Weighted cluster bounds for the two-orbital Kanamori model on the square bilayer at n = 2

Spin-½ electrons move on an infinite two-dimensional lattice with sites A and B in each cell. Each site i also has a second orbital, labelled i′. Each cell's bonds, with the far end's cell offset in brackets, are of two types:
  α: A–A(1,0), B–B(1,0), A–A(0,1), B–B(0,1), with t = 1, t′ = 1
  β (between the layers): A–B, with t = 1.5, t′ = 1.5
Each site has five bonds.

  H = Σ_bonds [−t T_ij − t′ T_i′j′] + Σ_sites [(U/2) q_i² + (U₂/2) q_i′² + U′ q_i q_i′ − J_H(2 S_i·S_i′ + (1/2) q_i q_i′ − P_ii′)],

with T_ij = Σ_σ (c†_iσ c_jσ + h.c.), q_i = n_i − 1, S_i the spin at i and P_ij = c†_i↑ c†_i↓ c_j↓ c_j↑ + h.c. Here U = 6, U₂ = 6, U′ = 4.8 and J_H = 0.6. There are n = 2 electrons per site, or 4 per cell, and e is the ground-state energy per site. How well do clusters of 2 to 4 sites bound e from below?

Bounds are rounded outwards (lower ones down, upper ones up), and levels are rounded down unless marked “about”. Unless stated otherwise, gaps and percentages come from the printed numbers.

Single bonds. Sharing each site's terms equally among its bonds writes H as a sum of two-site operators h.
  α, 4 per cell: h = −(T_12 + T_1′2′) + 0.6(q_1² + q_1′² + q_2² + q_2′²) + 0.9(q_1 q_1′ + q_2 q_2′) − 0.24(S_1·S_1′ + S_2·S_2′) + 0.12(P_11′ + P_22′). With N = 0 to 8 electrons the lowest levels are 4.2, 1.7, −0.4237, −1.9533, −3.0664, −1.9533, −0.4237, 1.7 and 4.2.
  β, 1 per cell: h = −1.5(T_12 + T_1′2′) + 0.6(q_1² + q_1′² + q_2² + q_2′²) + 0.9(q_1 q_1′ + q_2 q_2′) − 0.24(S_1·S_1′ + S_2·S_2′) + 0.12(P_11′ + P_22′). The levels are 4.2, 1.2, 1.62 − 0.06√2549 ≥ −1.4093, −3.4103, −4.9974, −3.4103, 1.62 − 0.06√2549 ≥ −1.4093, 1.2 and 4.2.
The minima add, so e ≥ [4 × (−3.0664) − 4.9974]/2 = −8.6315.

Upper bounds come from trial states. Uncorrelated sites, filled at random so as to minimize just the on-site terms, have energy −0.3. A Hartree–Fock state in a doubled cell (local spins up to 0.40 per orbital, hardly any net spin) gives e ≤ −1.9257. Separate strips holding 3/5 of the bonds, in matrix-product states of bond dimension 50, give e ≤ −1.6141. A gap is the distance from a lower bound to −1.9257, relative to the energy −0.3 + 1.9257 = 1.6257 gained over the uncorrelated sites.

Anderson's clusters. Averaging a ground state over the lattice's symmetries keeps its energy and gives equivalent terms equal means. All sites are equivalent. So if a cluster operator h has the same total coefficient, for each type of term, as one cell of H, then 2e = ⟨h⟩, which is at least the lowest level λ of h over all sectors of particle number and Sᶻ. Particle–hole symmetry makes a chemical potential unnecessary. A cluster's means refer to the lowest state of h, or to a mixture if there are several. The table gives the lower bound on e when each total is shared equally, and when the shares are optimized. Sites are named by position, so B10 is site B of cell (1,0).
row | sites | shape | bonds | largest sector | equal weights | optimized | gap | seconds
(a) | A00 B00 A01 | path | 1α 1β | 400 | −6.8430 | −6.2477 | 266% | 0.4
(b) | A00 B00 A01 B01 | 4-ring | 2α 2β | 4900 | −5.7929 | −5.7929 | 238% | 1
(c) | A00 B00 A01 A10 | star | 2α 1β | 4900 | −4.8815 | −4.2929 | 146% | 16
At equal size, optimized (c) beats (b) despite having fewer bonds.

Number the sites as listed, from 1. Row (a) has bonds α 13, β 12. In its certificate, h is the sum over rows of the coefficient times the average of the operators.
operators | equal share | mean at equal shares (uncertified) | optimized coefficient, rounded
q_i², total 6:
  q_1² | 1/3 | 0.41 | 4.02
  q_2² | 1/3 | 0.05 | −0.02
  q_3² | 1/3 | 0.41 | 2
q_i′², total 6:
  q_1′² | 1/3 | 0.41 | 4.03
  q_2′² | 1/3 | 0.05 | −0.02
  q_3′² | 1/3 | 0.41 | 1.99
q_i q_i′, total 9:
  q_1 q_1′ | 1/3 | −0.09 | 5.84
  q_2 q_2′ | 1/3 | −0.003 | −0.03
  q_3 q_3′ | 1/3 | −0.09 | 3.19
S_i·S_i′, total −2.4:
  S_1·S_1′ | 1/3 | 0.01 | −1.81
  S_2·S_2′ | 1/3 | 0.22 | 0.02
  S_3·S_3′ | 1/3 | 0.02 | −0.61
P_ii′, total 1.2:
  P_11′ | 1/3 | −0.01 | 0.86
  P_22′ | 1/3 | −0.0006 | −0.01
  P_33′ | 1/3 | −0.01 | 0.35
The terms that leave no choice add −4 T_13 − 4 T_1′3′ − 1.5 T_12 − 1.5 T_1′2′.
With 0, 1, 2, … electrons the lowest levels are about 21.00, 8.70, −0.94, −7.59, −12.494, −12.495, −12.500, −12.495, −12.494, −7.59, −0.94, 8.70, 21.00. The proved minimum gives e ≥ −12.4998/2 = −6.2499. A separate certificate, not shown, has less rounded coefficients, and its own minimum over all particle numbers gives −6.2477. Equal weights let ⟨q_3′²⟩ exceed ⟨q_2′²⟩ by 0.36, and the optimum brings both to about 0.38.

Reweighting (a) gains 0.5953, or 12% of its gap at equal weights. By the unrounded bounds of separate runs, reweighting only q_i² with q_i′² gives 24% of that gain, only S_i·S_i′ gives 14%, only q_i q_i′ gives 6% and only P_ii′ gives under 1%. Reweighting all but q_i² with q_i′² gives 20%, all but S_i·S_i′ gives 92%, all but q_i q_i′ gives 43% and all but P_ii′ gives 94%.

The gap 4.3220 of (a) splits among the terms of H by the difference of their uncertified means:
term | coefficient per site | mean in the bound | in the best trial state | part of the gap
T_ij on α bonds | −2 | 1.7768 | 0.4532 | 2.647
T_i′j′ on α bonds | −2 | 1.7768 | 0.4532 | 2.647
q_i² | 3 | 0.3827 | 0.1879 | −0.584
q_i′² | 3 | 0.3827 | 0.1879 | −0.584
q_i q_i′ | 4.5 | −0.1005 | 0.0000 | 0.452
S_i·S_i′ | −1.2 | 0.0240 | 0.1560 | −0.158
Three smaller terms, not listed, make up −0.098.

Result: −4.2929 ≤ e ≤ −1.9257, a gap of 146%. The lower bound comes from row (c), by a separate certificate that is not shown.